# Turning a rounded numerical certificate into a proof: one C–H σ bond and one lone pair of piperidine

Piperidine (C₅H₁₁N, SMILES C1CCNCC1, with its heavy atoms numbered from the left). Bond lengths in Å: C5–H15 1.09. We keep 4 electrons in 3 localized RHF/6-31G orbitals, and freeze the other 44. Filled in the mean field: 1 = sp(N), 2 = σ(C5–H15). Empty: 3 = σ*(C5–H15).

H = Σ h_pq E_pq + ½ Σ (pq|rs) (E_pq E_rs − δ_qr E_ps), where E_pq = a†_p↑ a_q↑ + a†_p↓ a_q↓. It is defined by these rounded integrals, in units of 5 millihartree, with h_pq = h_qp and (pq|rs) = (qp|rs) = (rs|pq). Any others are zero.
h11 = −339, h22 = −377, h33 = −200, h12 = −5, h13 = 2, h23 = −12
(11|11) = 143, (11|22) = 54, (11|33) = 54, (22|22) = 137, (22|33) = 127, (33|33) = 127
(13|13) = 1, (23|23) = 32
(11|12) = 1, (11|13) = −5, (11|23) = 6, (22|12) = −2, (22|13) = 2, (22|23) = −1, (33|12) = −2, (33|13) = 2, (33|23) = −1
(12|23) = 1, (13|23) = −1

Proved bounds are rounded outwards, and the gaps between them come from the printed numbers. Means, estimates and other approximate numbers below are rounded one at a time, so a list of them can miss its exact total in the last digit, and one that shows as zero may just be small.

Let E be the lowest energy of 4 electrons with total spin 0. A numerical solver can find a sum of squares that nearly equals H − L, but its output is inexact, so it proves nothing as it stands. The aim is to repair it while giving up as little of L as possible. We keep very few digits here, so that the cost of each step shows.

## A trial state

H is small enough to diagonalize numerically, so we use the ground state and its energy to choose a short trial state, allowing up to nine configurations and 30 determinants in all. For an upper bound, mix these configurations, where |220⟩ means a†_1↑ a†_1↓ a†_2↑ a†_2↓ acting on the vacuum, and so on:
φ1 = |220⟩
φ2 = |202⟩
The determinant |220⟩ has the energy −2·339 − 2·377 + 143 + 137 + 4·54 = −936. By the Slater–Condon rules, the lower triangle of ⟨φi|H + 936|φj⟩ is
φ1: 0
φ2: 32, 342
Take ψ = 10 φ1 − φ2. Then ⟨ψ|H + 936|ψ⟩ = −298 and ⟨ψ|ψ⟩ = 101, so E ≤ −936 − 298/101 ≤ −938.95.

## The solver's answer

Let e_pqrs = E_pq E_rs − δ_qr E_ps, n_p = E_pp and T_pq = E_pq + E_qp, with numbers in place of subscripts, as in e1123, let N count the electrons, and let S² be the square of their total spin. P_pp = a_p↓ a_p↑ and P_pq = a_q↓ a_p↑ + a_p↓ a_q↑ remove singlet pairs. R_pq = (√2 a_q↑ a_p↑, a_q↓ a_p↑ + a_q↑ a_p↓, √2 a_q↓ a_p↓) removes a triplet pair. S_pq = ½ a_p† σ a_q, with σ the Pauli matrices, is a spin vector. Products of vectors are summed over their components. We give the solver a small penalty, refined over three runs, that favours using fewer operators. Here we let the solver use only one-electron operators and the adjoints of the P and R. The solver says that H − L ≈ Σ G_XY X†Y + Z, with L = −939, where
Z = (N − 4)(−199.1 + 57.6 n1 + 58.8 n2 + 56.5 n3 − 0.5 T12 − 1.4 T13 + 2.5 T23) + 22.2 S²
vanishes on the states in question. G should be positive semidefinite, which would make the first part a sum of squares. It has these blocks, shown by their lower triangles.

Block 1:
P11†: 9.7
P22†: 3.7, 1.4
P33†: 0.5, 0.2, 0
P23†: 0.4, 0.1, 0, 0

Block 2:
R12†: 0
R13†: 0, 0
R23†: 0.3, 0.6, 21.9

Block 3:
n1: 25.6
E12: −1.6, 21.7
E13: −3.5, 0, 23.2
E21: 3.1, −1.8, −0.3, 0.5
n2: −25.7, 1.6, 3.5, −3.1, 25.7
E23: 3.2, 1.1, −0.5, 0.6, −3.6, 99.3
E31: 0, 0, 0.3, 0, 0, −0.5, 0
E32: 0.3, 0.1, −0.2, 0.1, −0.4, 9.2, 0, 0.9
n3: −24.5, 0.4, 3.4, −2.8, 24.6, −2.7, 0, −0.3, 23.6

Block 4:
S11: 0
S12: 0, 0
S13: 0, 0, 0
S21: 0, 0, 0, 0
S22: 0, 0, 0, 0, 0
S23: −0.1, 0.1, −0.6, −0.2, −0.6, 95.7
S31: 0, 0, 0, 0, 0, 0.5, 0
S32: 0, 0, 0.1, 0, 0.1, −8.9, 0, 0.8
S33: 0, 0, 0, 0, 0, 0.7, 0, −0.1, 0

## What is wrong with it

First, the identity isn't exact. To find the error ε = H − L − Z − Σ G X†Y, put everything in normal order, using
P_pr†P_qs = e_pqrs + e_psrq, halved for each P with two equal indices
R_pr†R_qs = e_pqrs − e_psrq
E_qp†E_rs = e_pqrs + δ_qr E_ps
S_qp†S_rs = ¾ δ_qr E_ps − ¼ e_pqrs − ½ e_psrq
The adjoints of P and R give the same two-electron terms, along with one-electron terms and constants from their commutators. An operator and its adjoint have the same mean in a real state, so we count them together. For example, here are a few coefficients in H, less those in Z and in each block that has them:
e1111: 71.5 − 40.95 − 4.85 − 25.6 = 0.1
e1123: 12 − 5 − 7 − 0.05 = −0.05
e1322: 4 + 2.8 + 0.6 − 7 − 0.2 = 0.2
e2222: 68.5 − 42.15 − 0.7 − 25.7 = −0.05
e2233: 127 − 104.2 − 21.9 − 49.2 + 48.25 = −0.05
Altogether,
ε = 0.1 − 0.15 E11 − 0.1 E13 + 0.05 E22 + 0.05 E23 − 0.225 E33 + 0.1 e1111 − 0.2 e1113 + 0.1 e1122 − 0.05 e1123 − 0.1 e1212 − 0.2 e1213 − 0.1 e1223 − 0.1 e1231 − 0.25 e1232 − 0.1 e1313 + 0.2 e1322 + 0.3 e1323 − 0.1 e1332 − 0.05 e2222 + 0.05 e2223 − 0.05 e2233 + 0.05 e2323 + 0.025 e2332 − 0.1 e2333 + 0.05 e3333

Second, an optimal G has eigenvalues at zero, and rounding pushes some of them below it. The blocks' lowest eigenvalues, rounded down and checked exactly, are −0.064, −0.021, −0.08 and −0.105.

## The crudest repair

The mean of each E is at most 2 in size, and that of each e at most 4. Adding up the sizes of the coefficients gives ε ≥ 0.1 − 2·0.575 − 4·2.275 = −10.15. A block whose lowest eigenvalue is −η is at least −η Σ X†X, and each X†X is at most its largest eigenvalue:
block 1: Σ X†X ≤ 1 + 1 + 1 + 2 = 5
block 2: Σ X†X ≤ 6 + 6 + 6 = 18
block 3: Σ X†X ≤ 4 + 2 + 2 + 2 + 4 + 2 + 2 + 2 + 4 = 24
block 4: Σ X†X ≤ 0.75 + 1.5 + 1.5 + 1.5 + 0.75 + 1.5 + 1.5 + 1.5 + 0.75 = 11.25
So E ≥ −939 − 10.15 − 5·0.064 − 18·0.021 − 24·0.08 − 11.25·0.105 = −952.94925.

## Using the number of pairs

That allows every term of ε to be as bad as the limits of 2 and 4 permit, all at once, although its mean in ψ is only about 0.38. A better way is to treat ε like a Hamiltonian. For a fixed number of particles it is a constant plus a sum over pairs, with its one-particle part shared among each particle's partners. So it is at least that constant, plus the number of singlet pairs times the lowest singlet eigenvalue of that two-particle matrix, and the same for triplets. Here the electrons form 3 singlet and 3 triplet pairs, and the 2 holes 1 and 0. With the eigenvalues rounded down,
by electrons, ε ≥ 0.1 − 3·0.38 − 3·0.233 = −1.739
by holes, ε ≥ −0.2 − 0.621 = −0.821

The same method applies to the sum of the terms −η Σ X†X, whose mean in ψ is about −1.34. By electrons, it is at least −0.698 − 3·0.279 + 3·0.001 = −1.532. By holes, it is at least −0.96 − 0.443 = −1.403. So E ≥ −939 − 0.821 − 1.403 = −941.224.

## Letting the pair blocks absorb the errors

An error only matters in the directions where G is nearly zero. Elsewhere G can absorb it for nothing. The blocks of P and R are themselves a two-particle matrix for electrons, and those of their adjoints are one for holes. So add ε, and the terms −η Σ X†X of all the other blocks, to one of these before taking its lowest eigenvalues.
With blocks 1 and 2, by holes, the sum is at least −1.16 − 0.595 = −1.755.
So E ≥ −939 − 1.755 = −940.755.

## Raising only the cheap diagonal entries

Adding η to every diagonal entry of a block costs η times the mean of Σ X†X. It may be cheaper to raise only the entries that its negative directions need, and among those to prefer an X†X with a small mean in ψ.
In block 3 the means are about 4.00, 0.00, 0.00, 0.02, 3.96, 0.02, 1.98, 1.98 and 0.04. Adding 0.05 for n1, 0.18 for E21, 0.1 for n2, 0.06 for E31 and 0.11 for E32 makes it positive.
In block 4 the means are about 0.00, 0.00, 0.00, 0.01, 0.00, 0.01, 1.49, 1.49 and 0.00. Adding 0.04 for S11, 0.04 for S12, 0.15 for S13, 0.06 for S21, 0.15 for S22, 0.05 for S31, 0.13 for S32 and 0.12 for S33 makes it positive.
With these in place of the terms in η, the sum by holes is at least −0.8 − 0.482 = −1.282. So E ≥ −939 − 1.282 = −940.282.

## Writing out the squares instead

Another way to make a block positive is to write it as explicit squares. Complete the square on its largest diagonal entry, round the coefficients, and repeat until only rounding errors are left. Squares are positive however they are rounded, and what is left of the block joins ε.
block 3: 99.3|E23 + 0.03 n1 + 0.01 E12 − 0.01 E13 + 0.01 E21 − 0.04 n2 − 0.01 E31 + 0.09 E32 − 0.03 n3|² + 25.5|n2 − n1 + 0.06 E12 + 0.14 E13 − 0.12 E21 + 0.96 n3|² + 22.7|E13 − 0.01 E12 + 0.01 E21 + 0.01 E31|² + 21.6|E12 − 0.08 E21 − 0.05 n3|²
block 4: 95.7|S23 − 0.01 S13 − 0.01 S22 + 0.01 S31 − 0.09 S32 + 0.01 S33|²
With no terms in η, the sum by holes is then at least −0.25472 − 2.564 = −2.81872. So E ≥ −939 − 2.81872 = −941.81872.

## What each repair costs

| repair | loss from L, in millihartree |
| --- | --- |
| adding up the sizes | 69.7 |
| counting pairs | 11.1 |
| absorbing the errors | 8.78 |
| raising only the cheap entries | 6.41 |
| writing out the squares | 14.1 |

## Result

So, rounding outwards, −940.29 ≤ E ≤ −938.95 is proved for this Hamiltonian. The window is 1.34 wide (about 6.7 millihartree). Diagonalizing in floating point gives E ≈ −939.00, which isn't part of the proof.

# The same method for one C–H σ bond and one lone pair of piperidine with its C5–H15 bond stretched to 1.45 Å

Piperidine (C₅H₁₁N, SMILES C1CCNCC1, with its heavy atoms numbered from the left), with its C5–H15 bond stretched from 1.09 to 1.45 Å. We keep 4 electrons in 3 localized RHF/6-31G orbitals, and freeze the other 44. Filled in the mean field: 1 = sp(N), 2 = σ(C5–H15). Empty: 3 = σ*(C5–H15).

H = Σ h_pq E_pq + ½ Σ (pq|rs) (E_pq E_rs − δ_qr E_ps), where E_pq = a†_p↑ a_q↑ + a†_p↓ a_q↓. It is defined by these rounded integrals, in units of 5 millihartree, with h_pq = h_qp and (pq|rs) = (qp|rs) = (rs|pq). Any others are zero.
h11 = −334, h22 = −318, h33 = −221, h12 = −6, h13 = 3, h23 = −15
(11|11) = 143, (11|22) = 51, (11|33) = 53, (22|22) = 114, (22|33) = 110, (33|33) = 115
(13|13) = 1, (23|23) = 32
(11|12) = 1, (11|13) = −7, (11|23) = 8, (22|12) = −1, (22|13) = 3, (22|23) = −1, (33|12) = −1, (33|13) = 3, (33|23) = 2
(12|23) = 2, (13|23) = −1

Let E be the lowest energy of 4 electrons with total spin 0.

## A trial state

H is small enough to diagonalize numerically, so we use the ground state and its energy to choose a short trial state, allowing up to nine configurations and 30 determinants in all. For an upper bound, mix these configurations, where |220⟩ means a†_1↑ a†_1↓ a†_2↑ a†_2↓ acting on the vacuum, and so on:
φ1 = |220⟩
φ2 = |202⟩
The determinant |220⟩ has the energy −2·334 − 2·318 + 143 + 114 + 4·51 = −843. By the Slater–Condon rules, the lower triangle of ⟨φi|H + 843|φj⟩ is
φ1: 0
φ2: 32, 201
Take ψ = 20 φ1 − 3 φ2. Then ⟨ψ|H + 843|ψ⟩ = −2031 and ⟨ψ|ψ⟩ = 409, so E ≤ −843 − 2031/409 ≤ −847.96.

## The solver's answer

Here we let the solver use only one-electron operators and the adjoints of the P and R. The solver says that H − L ≈ Σ G_XY X†Y + Z, with L = −848.02, where
Z = (N − 4)(−186.2 + 29.6 n1 + 57.7 n2 + 58.7 n3 − 0.8 T12 − 2 T13 + 4.1 T23) + 18.9 S²
vanishes on the states in question. G should be positive semidefinite, which would make the first part a sum of squares. It has these blocks, shown by their lower triangles.

Block 1:
P11†: 85.2
P22†: 1.5, 0
P33†: 0.7, 0, 0
P12†: 1.7, 0, 0, 0
P23†: 0.7, 0, 0, 0, 0

Block 2:
R12†: 0.1
R13†: 0.2, 0.5
R23†: 0.4, 1.1, 2.5

Block 3:
n1: 13.4
E12: −1.6, 18.7
E13: −4.9, 0.3, 20.3
E21: 1.8, −0.7, −0.6, 0.3
n2: −13.4, 1.6, 5, −1.8, 13.5
E23: 3.3, 4.1, 0.2, 0.9, −3.5, 64.6
E31: −0.1, 0, 0.1, 0, 0.1, −0.6, 0
E32: 0.6, 0.6, −0.2, 0.1, −0.6, 10.1, −0.1, 1.6
n3: −13.2, 0.6, 4.8, −1.7, 13.2, −3.2, 0.1, −0.5, 13

Block 4:
S11: 0
S12: 0, 0.2
S13: 0, 0, 0
S21: 0, 0, 0, 0
S22: 0, 0.1, 0, 0, 0
S23: 0.2, 2.9, 0.4, −0.1, 1.6, 50.6
S31: 0, 0, 0, 0, 0, 0.4, 0
S32: 0, −0.5, −0.1, 0, −0.2, −7.9, −0.1, 1.2
S33: 0, −0.2, 0, 0, −0.1, −2.6, 0, 0.4, 0.1

## What is wrong with it

First, the identity isn't exact.
For example, here are a few coefficients in H, less those in Z and in each block that has them:
e1122: 51 − 77.85 − 0.1 + 26.8 + 0.1 = −0.05
e1123: 16 − 8.2 − 0.4 − 7.8 + 0.1 = −0.3
e1233: −2 + 1.6 − 2.2 + 2.2 + 0.2 = −0.2
e2332: 32 + 18.9 + 2.5 − 66.2 + 12.85 = 0.05
e3333: 57.5 − 44.525 − 13 + 0.075 = 0.05
Altogether,
ε = −0.58 + 0.125 E11 + 0.35 E12 − 0.45 E13 + 0.075 E22 + 0.2 E23 + 0.2 E33 + 0.075 e1111 − 0.2 e1112 − 0.05 e1122 − 0.3 e1123 + 0.05 e1133 − 0.1 e1212 − 0.2 e1213 + 0.05 e1221 + 0.15 e1222 − 0.1 e1223 − 0.05 e1232 − 0.2 e1233 + 0.1 e1313 + 0.05 e1323 + 0.1 e1331 − 0.05 e1332 + 0.2 e1333 − 0.025 e2222 + 0.1 e2223 − 0.05 e2323 + 0.05 e2332 − 0.1 e2333 + 0.05 e3333

Second, an optimal G has eigenvalues at zero, and rounding pushes some of them below it. The blocks' lowest eigenvalues, rounded down and checked exactly, are −0.072, 0, −0.09 and −0.12.

## The crudest repair

Adding up the sizes of the coefficients gives ε ≥ −0.58 − 2·1.4 − 4·2.4 = −12.98. A block whose lowest eigenvalue is −η is at least −η Σ X†X, and each X†X is at most its largest eigenvalue:
block 1: Σ X†X ≤ 1 + 1 + 1 + 2 + 2 = 7
block 3: Σ X†X ≤ 4 + 2 + 2 + 2 + 4 + 2 + 2 + 2 + 4 = 24
block 4: Σ X†X ≤ 0.75 + 1.5 + 1.5 + 1.5 + 0.75 + 1.5 + 1.5 + 1.5 + 0.75 = 11.25
So E ≥ −848.02 − 12.98 − 7·0.072 − 24·0.09 − 11.25·0.12 = −865.014.

## Using the number of pairs

That allows every term of ε to be as bad as the limits of 2 and 4 permit, all at once, although its mean in ψ is only about −0.35. A better way is to treat ε like a Hamiltonian. Here the electrons form 3 singlet and 3 triplet pairs, and the 2 holes 1 and 0. With the eigenvalues rounded down,
by electrons, ε ≥ −0.58 − 3·0.261 − 3·0.114 = −1.705
by holes, ε ≥ 0.02 − 0.693 = −0.673

The same method applies to the sum of the terms −η Σ X†X, whose mean in ψ is about −1.51. By electrons, it is at least −0.504 − 3·0.384 − 3·0.024 = −1.728. By holes, it is at least −1.08 − 0.504 = −1.584. So E ≥ −848.02 − 0.673 − 1.584 = −850.277.

## Letting the pair blocks absorb the errors

The blocks of P and R are themselves a two-particle matrix for electrons, and those of their adjoints are one for holes. So add ε, and the terms −η Σ X†X of all the other blocks, to one of these before taking its lowest eigenvalues.
With blocks 1 and 2, by holes, the sum is at least −1.06 − 1.046 = −2.106.
So E ≥ −848.02 − 2.106 = −850.126.

## Raising only the cheap diagonal entries

In block 3 the means are about 4.00, 0.00, 0.00, 0.04, 3.91, 0.04, 1.96, 1.96 and 0.09. Adding 0.2 for E21, 0.01 for E31, 0.04 for E32 and 0.34 for n3 makes it positive.
In block 4 the means are about 0.00, 0.00, 0.00, 0.03, 0.00, 0.03, 1.47, 1.47 and 0.00. Adding 0.09 for S11, 0.17 for S12, 0.17 for S13, 0.04 for S21, 0.2 for S22, 0.05 for S31, 0.13 for S32 and 0.06 for S33 makes it positive.
With these in place of the terms in η, the sum by holes is at least −1.34 − 0.781 = −2.121. So E ≥ −848.02 − 2.121 = −850.141.

## Writing out the squares instead

block 3: 64.6|E23 + 0.05 n1 + 0.06 E12 + 0.01 E21 − 0.05 n2 − 0.01 E31 + 0.16 E32 − 0.05 n3|² + 20.3|E13 − 0.24 n1 + 0.01 E12 − 0.03 E21 + 0.25 n2 − 0.01 E32 + 0.24 n3|² + 18.5|E12 − 0.09 n1 − 0.04 E21 + 0.09 n2 + 0.04 n3|² + 11.9|n2 − n1 − 0.13 E21 + 0.01 E31 + 0.99 n3|²
block 4: 50.6|S23 + 0.06 S12 + 0.01 S13 + 0.03 S22 + 0.01 S31 − 0.16 S32 − 0.05 S33|²
With no terms in η, the sum by holes is then at least −0.07216 − 1.406 = −1.47816. So E ≥ −848.02 − 1.47816 = −849.49816.

## What each repair costs

| repair | loss from L, in millihartree |
| --- | --- |
| adding up the sizes | 85.0 |
| counting pairs | 11.3 |
| absorbing the errors | 10.5 |
| raising only the cheap entries | 10.6 |
| writing out the squares | 7.39 |

## Result

So, rounding outwards, −849.50 ≤ E ≤ −847.96 is proved for this Hamiltonian. The window is 1.54 wide (about 7.7 millihartree). Diagonalizing in floating point gives E ≈ −848.01, which isn't part of the proof.

# The same method for one C–H σ bond and one lone pair of piperidine with its C5–H15 bond stretched to 2.40 Å

Piperidine (C₅H₁₁N, SMILES C1CCNCC1, with its heavy atoms numbered from the left), with its C5–H15 bond stretched from 1.09 to 2.40 Å. We keep 4 electrons in 3 localized RHF/6-31G orbitals, and freeze the other 44. Filled in the mean field: 1 = sp(N), 2 = σ(C5–H15). Empty: 3 = σ*(C5–H15).

H = Σ h_pq E_pq + ½ Σ (pq|rs) (E_pq E_rs − δ_qr E_ps), where E_pq = a†_p↑ a_q↑ + a†_p↓ a_q↓. It is defined by these rounded integrals, in units of 5 millihartree, with h_pq = h_qp and (pq|rs) = (qp|rs) = (rs|pq). Any others are zero.
h11 = −321, h22 = −233, h33 = −213, h12 = −6, h13 = 8, h23 = −15
(11|11) = 141, (11|22) = 43, (11|33) = 54, (22|22) = 84, (22|33) = 82, (33|33) = 94
(12|12) = 1, (13|13) = 3, (23|23) = 31
(11|12) = 1, (11|13) = −14, (11|23) = 11, (22|12) = −1, (22|13) = 5, (22|23) = −8, (33|12) = 1, (33|13) = 5, (33|23) = 8
(12|23) = 4

Let E be the lowest energy of 4 electrons with total spin 0.

## A trial state

H is small enough to diagonalize numerically, so we use the ground state and its energy to choose a short trial state, allowing up to nine configurations and 30 determinants in all. For an upper bound, mix these configurations, where |2↑↓⟩ means a†_1↑ a†_1↓ a†_2↑ a†_3↓ acting on the vacuum, and so on:
φ1 = |220⟩
φ2 = |202⟩
φ3 = |2↑↓⟩ − |2↓↑⟩
φ4 = |↑2↓⟩ − |↓2↑⟩
The determinant |220⟩ has the energy −2·321 − 2·233 + 141 + 84 + 4·43 − 2·1 = −713. By the Slater–Condon rules, the lower triangle of ⟨φi|H + 713|φj⟩ is
φ1: 0
φ2: 31, 90
φ3: −2, 30, 138
φ4: 0, −8, 10, 144
Take ψ = 50 φ1 − 17 φ2 + 4 φ3 − φ4. Then ⟨ψ|H + 713|ψ⟩ = −29570 and ⟨ψ|ψ⟩ = 2823, so E ≤ −713 − 29570/2823 ≤ −723.47.

## The solver's answer

Here we let the solver use only one-electron operators and the adjoints of the P and R. The solver says that H − L ≈ Σ G_XY X†Y + Z, with L = −723.52, where
Z = (N − 4)(−155.4 + 22.2 n1 + 44.8 n2 + 49.3 n3 + 2.5 T12 + 2.9 T13 + 0.2 T23) + 0.2 S²
vanishes on the states in question. G should be positive semidefinite, which would make the first part a sum of squares. It has these blocks, shown by their lower triangles.

Block 1:
P11†: 97.2
P22†: 2.7, 0.1
P33†: 2.2, 0.1, 0.1
P12†: −2.2, −0.1, −0.1, 0.1
P13†: −14.4, −0.4, −0.3, 0.3, 2.1
P23†: 0.1, 0, 0, 0, 0, 0

Block 2:
n1: 0
E12: 0, 13.1
E13: −0.5, −5.5, 10.7
E21: 0, −0.1, 0.1, 0
n2: 0, −0.8, 0.7, 0, 0.2
E23: −0.1, 8.9, 0.4, 0.4, −2.3, 31.2
E31: 0, −0.2, 0.1, 0, 0, −0.3, 0
E32: 0, 2.8, 0.1, 0.1, −0.7, 10.3, −0.1, 3.4
n3: 0, 0.2, 0.7, 0, −0.1, 2.3, 0, 0.7, 0.2

Block 3:
S11: 0.2
S12: −0.9, 47.6
S13: 2.6, −21.5, 39.1
S21: 0, 1, −0.3, 0
S22: 0, 3.4, −0.4, 0.1, 3.8
S23: 0.4, 6.2, 4.3, 0.2, 9.6, 24.9
S31: 0, 0.3, −0.4, 0, 0, 0.1, 0
S32: −0.1, −2.8, −0.5, −0.1, −2.7, −7, 0, 2
S33: −0.2, −1.5, −2.3, −0.1, −3.4, −8.9, 0, 2.5, 3.2

## What is wrong with it

First, the identity isn't exact.
For example, here are a few coefficients in H, less those in Z and in each block that has them:
e1113: −28 − 5.8 + 28.8 + 1 + 3.9 = −0.1
e1123: 22 − 0.4 − 0.6 + 0.2 − 21.35 = −0.15
e1222: −2 − 5 + 0.2 + 1.6 + 5.25 = 0.05
e1331: 3 + 0.2 − 2.1 − 10.7 + 9.575 = −0.025
e2222: 42 − 44.65 − 0.05 − 0.2 + 2.85 = −0.05
Altogether,
ε = 0.12 + 0.1 E11 − 0.2 E12 + 0.1 E22 + 0.1 E23 − 0.15 E33 + 0.05 e1112 − 0.1 e1113 − 0.2 e1122 − 0.15 e1123 − 0.05 e1133 − 0.1 e1221 + 0.05 e1222 − 0.1 e1223 − 0.05 e1231 − 0.05 e1232 + 0.1 e1233 − 0.025 e1331 − 0.05 e1332 − 0.05 e1333 − 0.05 e2222 − 0.05 e2223 − 0.05 e2233 − 0.2 e2323 − 0.075 e2332

Second, an optimal G has eigenvalues at zero, and rounding pushes some of them below it. The blocks' lowest eigenvalues, rounded down and checked exactly, are −0.05, −0.138 and −0.087.

## The crudest repair

Adding up the sizes of the coefficients gives ε ≥ 0.12 − 2·0.65 − 4·1.55 = −7.38. A block whose lowest eigenvalue is −η is at least −η Σ X†X, and each X†X is at most its largest eigenvalue:
block 1: Σ X†X ≤ 1 + 1 + 1 + 2 + 2 + 2 = 9
block 2: Σ X†X ≤ 4 + 2 + 2 + 2 + 4 + 2 + 2 + 2 + 4 = 24
block 3: Σ X†X ≤ 0.75 + 1.5 + 1.5 + 1.5 + 0.75 + 1.5 + 1.5 + 1.5 + 0.75 = 11.25
So E ≥ −723.52 − 7.38 − 9·0.05 − 24·0.138 − 11.25·0.087 = −735.64075.

## Using the number of pairs

That allows every term of ε to be as bad as the limits of 2 and 4 permit, all at once, although its mean in ψ is only about −0.08. A better way is to treat ε like a Hamiltonian. Here the electrons form 3 singlet and 3 triplet pairs, and the 2 holes 1 and 0. With the eigenvalues rounded down,
by electrons, ε ≥ 0.12 − 3·0.311 − 3·0.072 = −1.029
by holes, ε ≥ −0.68 + 0.192 = −0.488

The same method applies to the sum of the terms −η Σ X†X, whose mean in ψ is about −1.97. By electrons, it is at least −0.45 − 3·0.552 + 3·0.013 = −2.067. By holes, it is at least −1.656 − 0.361 = −2.017. So E ≥ −723.52 − 0.488 − 2.017 = −726.025.

## Letting the pair blocks absorb the errors

The blocks of P and R are themselves a two-particle matrix for electrons, and those of their adjoints are one for holes. So add ε, and the terms −η Σ X†X of all the other blocks, to one of these before taking its lowest eigenvalues.
With block 1, by holes, the sum is at least −2.336 − 0.06 = −2.396.
So E ≥ −723.52 − 2.396 = −725.916.

## Raising only the cheap diagonal entries

In block 2 the means are about 4.00, 0.00, 0.00, 0.22, 3.56, 0.23, 1.78, 1.79 and 0.42. Adding 0.06 for n1, 0.2 for E21, 0.09 for n2, 0.87 for E23, 0.05 for E31 and 0.2 for n3 makes it positive.
In block 3 the means are about 0.00, 0.00, 0.00, 0.16, 0.01, 0.15, 1.34, 1.33 and 0.01. Adding 0.12 for S11, 0.08 for S21, 0.21 for S22, 0.17 for S23, 0.07 for S31, 0.04 for S32 and 0.02 for S33 makes it positive.
With these in place of the terms in η, the sum by holes is at least −2.08 − 1.627 = −3.707. So E ≥ −723.52 − 3.707 = −727.227.

## Writing out the squares instead

block 2: 31.2|E23 + 0.29 E12 + 0.01 E13 + 0.01 E21 − 0.07 n2 − 0.01 E31 + 0.33 E32 + 0.07 n3|² + 10.7|E13 − 0.05 n1 − 0.52 E12 + 0.01 E21 + 0.07 n2 + 0.01 E31 + 0.06 n3|² + 7.58|E12 − 0.04 n1 − 0.02 E21 + 0.03 n2 − 0.01 E31 − 0.02 E32 − 0.01 n3|²
block 3: 47.6|S12 − 0.02 S11 − 0.45 S13 + 0.02 S21 + 0.07 S22 + 0.13 S23 + 0.01 S31 − 0.06 S32 − 0.03 S33|² + 29.5|S13 + 0.07 S11 + 0.04 S22 + 0.24 S23 − 0.01 S31 − 0.06 S32 − 0.1 S33|² + 22.4|S23 + 0.4 S22 − 0.28 S32 − 0.36 S33|²
With no terms in η, the sum by holes is then at least −0.166048 − 1.198 = −1.364048. So E ≥ −723.52 − 1.364048 = −724.884048.

## What each repair costs

| repair | loss from L, in millihartree |
| --- | --- |
| adding up the sizes | 60.6 |
| counting pairs | 12.5 |
| absorbing the errors | 12.0 |
| raising only the cheap entries | 18.5 |
| writing out the squares | 6.82 |

## Result

So, rounding outwards, −724.89 ≤ E ≤ −723.47 is proved for this Hamiltonian. The window is 1.42 wide (about 7.1 millihartree). Diagonalizing in floating point gives E ≈ −723.52, which isn't part of the proof.